A ring of 13 squares around 1/6 of a flux quantum

A B C D E
F G ○ ○ H
I J K L M

A flux f = 1/6 threads the hole ○, and the lettered unit squares are field-free, with Neumann walls. Bound the lowest eigenvalue λ₁ of the continuum magnetic Laplacian.

Bounds, including those on the difference between two levels, are rounded outwards (lower ones down, upper ones up). Gaps and that difference come from the printed bounds.

For an upper bound, let ψ have constant modulus, and let its phase change only across the strips from the hole to the outside: C, D, H, K and L of length 1; FG of length 2. They add like resistors, to Σ1/length = 11/2, so λ₁ ≤ (π/3)²/(13×11/2) ≤ 0.0154.

From below, split ψ into its means on the squares and a remainder, which costs at least π². That gives 1/λ₁ ≤ 1/a + 1/π², where a is the lowest level of the squares' graph Laplacian, with the phase π/3 on JK. Less 0.00896, that matrix has these Gaussian pivots:

square | neighbours | diagonal | pivot
A | B F | 1.99104 | 1.991
B | A C G | 2.99104 | 2.489
C | B D | 1.99104 | 1.589
D | C E | 1.99104 | 1.362
E | D H | 1.99104 | 1.257
F | A G I | 2.99104 | 2.343
G | B F J | 2.99104 | 1.703
H | E M | 1.99104 | 1.172
I | F J | 1.99104 | 1.379
J | G I K | 2.99104 | 1.106
K | J L | 1.99104 | 1.087
L | K M | 1.99104 | 1.071
M | H L | 1.99104 | 8.4×10⁻⁵

All 13 are positive, so a > 0.00896 and λ₁ ≥ 0.00895. On Crouzeix–Raviart triangles of diameter h:

h | edges | Liu's bound | linear Ritz | gap/Ritz | time
1 | 89 | 0.0097 | 0.0119 | 18% | 10 ms
1/2 | 334 | 0.01029 | 0.01112 | 7.5% | 20 ms
1/4 | 1292 | 0.01051 | 0.01085 | 3.1% | 40 ms
1/8 | 5080 | 0.01060 | 0.01074 | 1.3% | 0.2 s

Given Liu's bound on a higher level, Lehmann–Goerisch with quartic elements encloses two.

f | graph bound | given | λ₁ | λ₂ | strips' bound
1/12 | 0.00224 | λ₃ ≥ 0.55 | 0.002684 to 0.002685 | 0.2826 to 0.2827 | π²/2574 ≤ 0.00384
1/6 | 0.00895 | λ₃ ≥ 0.589 | 0.01067 to 0.01068 | 0.2525 to 0.2526 | 2π²/1287 ≤ 0.0154
1/4 | 0.0198 | λ₃ ≥ 0.64 | 0.02370 to 0.02371 | 0.2155 to 0.2156 | π²/286 ≤ 0.0346
1/3 | 0.0343 | λ₃ ≥ 0.694 | 0.04112 to 0.04113 | 0.1785 to 0.1786 | 8π²/1287 ≤ 0.0614
5/12 | 0.0507 | λ₃ ≥ 0.74 | 0.06069 to 0.06070 | 0.1464 to 0.1465 | 25π²/2574 ≤ 0.0959
1/2 | 0.0603 | λ₃ ≥ 0.759 | 0.07228 to 0.07230 | 0.1305 to 0.1306 | 2π²/143 ≤ 0.139

At f = 1/2 they avoid crossing by 0.0582 to 0.0584, and the lower quartic state has these probabilities, in percent and uncertified:

13.7 11.7  7.4  3.2  0.9
13.8 12.3    ○    ○  0.1
13.7 11.7  7.4  3.2  0.9